Bounds on the width of the lowest band of a planar rotor in the potential cos φ + 10 cos 3φ − 4 cos 4φ

A planar rotor has H = (n − g)² + V in units of its rotational constant, with V = cos φ + 10 cos 3φ − 4 cos 4φ and n = −i d/dφ on functions of period 2π. A flux of g quanta threads its ring. V has a local minimum of −15.0 at φ = π; local minima of −9.03 at φ ≈ ±1.24; a local maximum of 7.00 at φ = 0; local maxima of 12.2 at φ ≈ ±2.19. Bound the width of the lowest band, Δ, which is the ground energy at g = ½ minus that at g = 0.

Bounds, including derived ones, are rounded outwards (lower ones down, upper ones up). The relative width of Δ's interval comes from the printed numbers.

Gauging g away makes ψ periodic at g = 0 and antiperiodic at g = ½. Let E₀ be the lowest periodic level, and E₊ and E₋ the lowest even and odd antiperiodic ones, so that Δ = min(E₊, E₋) − E₀. In z = cos φ, V = −32z⁴ + 40z³ + 32z² − 29z − 4. Each of these states has the sign of a known function G, so μₜ = ∫zᵗ Gψ dφ are moments of a positive measure (Handy and Bessis). Write (H − E)Gh = GR, with primes for d/dz. Then ∫GRψ = 0 for h = zᵗ is their recursion, and their Hankel minors are nonnegative.
For E₀, with G = 1 and μ₀ = 1:
  R = (z² − 1)h″ + zh′ + (−32z⁴ + 40z³ + 32z² − 29z − 4 − E)h
  −32μₜ₊₄ + 40μₜ₊₃ + 32μₜ₊₂ − 29μₜ₊₁ + [(t + 2)(t − 2) − E]μₜ − t(t − 1)μₜ₋₂ = 0
  μ₄ = (−4 − E − 29μ₁ + 32μ₂ + 40μ₃)/32
  μ₅ = (−20 − 5E − 157μ₁ − 4Eμ₁ + 44μ₂ + 328μ₃)/128
  μ₆ = (−196 − 41E − 1249μ₁ − 20Eμ₁ + 732μ₂ − 16Eμ₂ + 1816μ₃)/512
  μ₂μ₄ − μ₃² = (−4μ₂ − Eμ₂ − 29μ₁μ₂ + 32μ₂² + 40μ₂μ₃ − 32μ₃²)/32 ≥ 0
For E₊, with G = cos(φ/2) and μ₀ = 1:
  R = (z² − 1)h″ + (2z − 1)h′ + (−32z⁴ + 40z³ + 32z² − 29z − 3.75 − E)h
  −32μₜ₊₄ + 40μₜ₊₃ + 32μₜ₊₂ − 29μₜ₊₁ + [0.25(2t + 5)(2t − 3) − E]μₜ − tμₜ₋₁ − t(t − 1)μₜ₋₂ = 0
  μ₄ = (−15 − 4E − 116μ₁ + 128μ₂ + 160μ₃)/128
  μ₅ = (−91 − 20E − 608μ₁ − 16Eμ₁ + 176μ₂ + 1312μ₃)/512
  μ₆ = (−823 − 164E − 5024μ₁ − 80Eμ₁ + 3072μ₂ − 64Eμ₂ + 7264μ₃)/2048
  μ₂μ₄ − μ₃² = (−15μ₂ − 4Eμ₂ − 116μ₁μ₂ + 128μ₂² + 160μ₂μ₃ − 128μ₃²)/128 ≥ 0
For E₋, with G = sin(φ/2) and μ₀ = 1:
  R = (z² − 1)h″ + (2z + 1)h′ + (−32z⁴ + 40z³ + 32z² − 29z − 3.75 − E)h
  −32μₜ₊₄ + 40μₜ₊₃ + 32μₜ₊₂ − 29μₜ₊₁ + [0.25(2t + 5)(2t − 3) − E]μₜ + tμₜ₋₁ − t(t − 1)μₜ₋₂ = 0
  μ₄ = (−15 − 4E − 116μ₁ + 128μ₂ + 160μ₃)/128
  μ₅ = (−59 − 20E − 608μ₁ − 16Eμ₁ + 176μ₂ + 1312μ₃)/512
  μ₆ = (−663 − 164E − 4768μ₁ − 80Eμ₁ + 3072μ₂ − 64Eμ₂ + 7264μ₃)/2048
  μ₂μ₄ − μ₃² = (−15μ₂ − 4Eμ₂ − 116μ₁μ₂ + 128μ₂² + 160μ₂μ₃ − 128μ₃²)/128 ≥ 0

An h with R > 0 contradicts this, and so excludes E. For G = 1 and E = −6.6,
  h = −z⁸ + 2z⁶ + 0.8z⁵ − 1.5z⁴ − 1.2z³ + 0.14z² + 0.65z + 0.272
  h′ = −8z⁷ + 12z⁵ + 4z⁴ − 6z³ − 3.6z² + 0.28z + 0.65
  h″ = −56z⁶ + 60z⁴ + 16z³ − 18z² − 7.2z + 0.28
  R = 32z¹² − 40z¹¹ − 96z¹⁰ + 83.4z⁹ + 77.4z⁸ − 54z⁷ + 9.52z⁶ + 11.98z⁵ − 31.324z⁴ − 2.3z³ + 8.778z² + 1.652z + 0.4272
R is positive for −1 < z < 1, with minimum 0.0060 at z ≈ −0.972. Here h changes sign at z ≈ −0.639. Kept only where h < 0, so that hR < 0, the test function is a trial state of energy below E, so E₀ < −6.6.
For G = sin(φ/2) and E = −7.25,
  h = z⁸ − 1.5z⁶ + z⁴ − 0.3z³ − 0.3z² + 0.3z + 0.1998
  h′ = 8z⁷ − 9z⁵ + 4z³ − 0.9z² − 0.6z + 0.3
  h″ = 56z⁶ − 45z⁴ + 12z² − 1.8z − 0.6
  R = −32z¹² + 40z¹¹ + 80z¹⁰ − 89z⁹ − 4.5z⁸ + 101.1z⁷ − 94.65z⁶ − 69.2z⁵ + 73.2064z⁴ + 25.642z³ − 18.0564z² − 2.9442z + 1.5993
R is positive for −1 < z < 1. As h > 0 too, the local energy E + R/h exceeds E, and E₋ > −7.25 (Barta).
The table has the best bounds found as more moments are used, each with an exactly checked h. Diagonalization guides the search for E.

moments up to | E₀ | E₊ | E₋ | Δ | seconds
z⁴ | [−15.05, 12.25] | [−14.76, 12.50] | [−14.78, 12.53] | ≤ 27.6 | 0.07
z⁶ | [−10.44, 7.86] | [−10.57, 7.51] | [−10.12, 9.85] | ≤ 18.0 | 0.08
z⁸ | [−9.26, 0.02] | [−4.16, 2.32] | [−9.06, −0.58] | ≤ 8.68 | 0.1
z¹⁰ | [−7.75, −5.59] | [−4.06, −2.60] | [−7.58, −5.80] | ≤ 1.95 | 0.1
z¹² | [−7.27, −6.75] | [−3.25, −2.94] | [−7.19, −6.82] | ≤ 0.45 | 0.1
z¹⁶ | [−7.022, −7.003] | [−3.1223, −3.1183] | [−7.019, −7.007] | ≤ 0.015 | 0.2
z²⁰ | [−7.01303, −7.01270] | [−3.120303, −3.120278] | [−7.01295, −7.01277] | ≤ 0.00026 | 0.3
z²⁴ | [−7.0128678, −7.0128643] | [−3.12029013, −3.12028973] | [−7.0128633, −7.0128615] | [0.0000010, 0.0000063] | 0.4
z²⁸ | [−7.012866074, −7.012866050] | [−3.1202899223, −3.1202899196] | [−7.012862418, −7.012862406] | [0.000003632, 0.000003668] | 0.6
z³² | [−7.01286606228, −7.01286606210] | [−3.12028992098, −3.12028992088] | [−7.01286241232, −7.01286241222] | [0.00000364978, 0.00000365006] | 0.7

The last interval for Δ has a width of 7.7×10⁻⁵ times its midpoint. At g = ½ the ground state is odd about φ = 0 in this gauge, and the first excitation energy lies in [3.89257249124, 3.89257249144].

The same method gives Δ as the moment of inertia is scaled, with V and the unit of energy kept. The factors 2 and 3 were not tried, as diagonalization gives too small a Δ there.

factor | Δ
0.5 | [0.00404897, 0.00404970]
1 | [0.00000364978, 0.00000365006]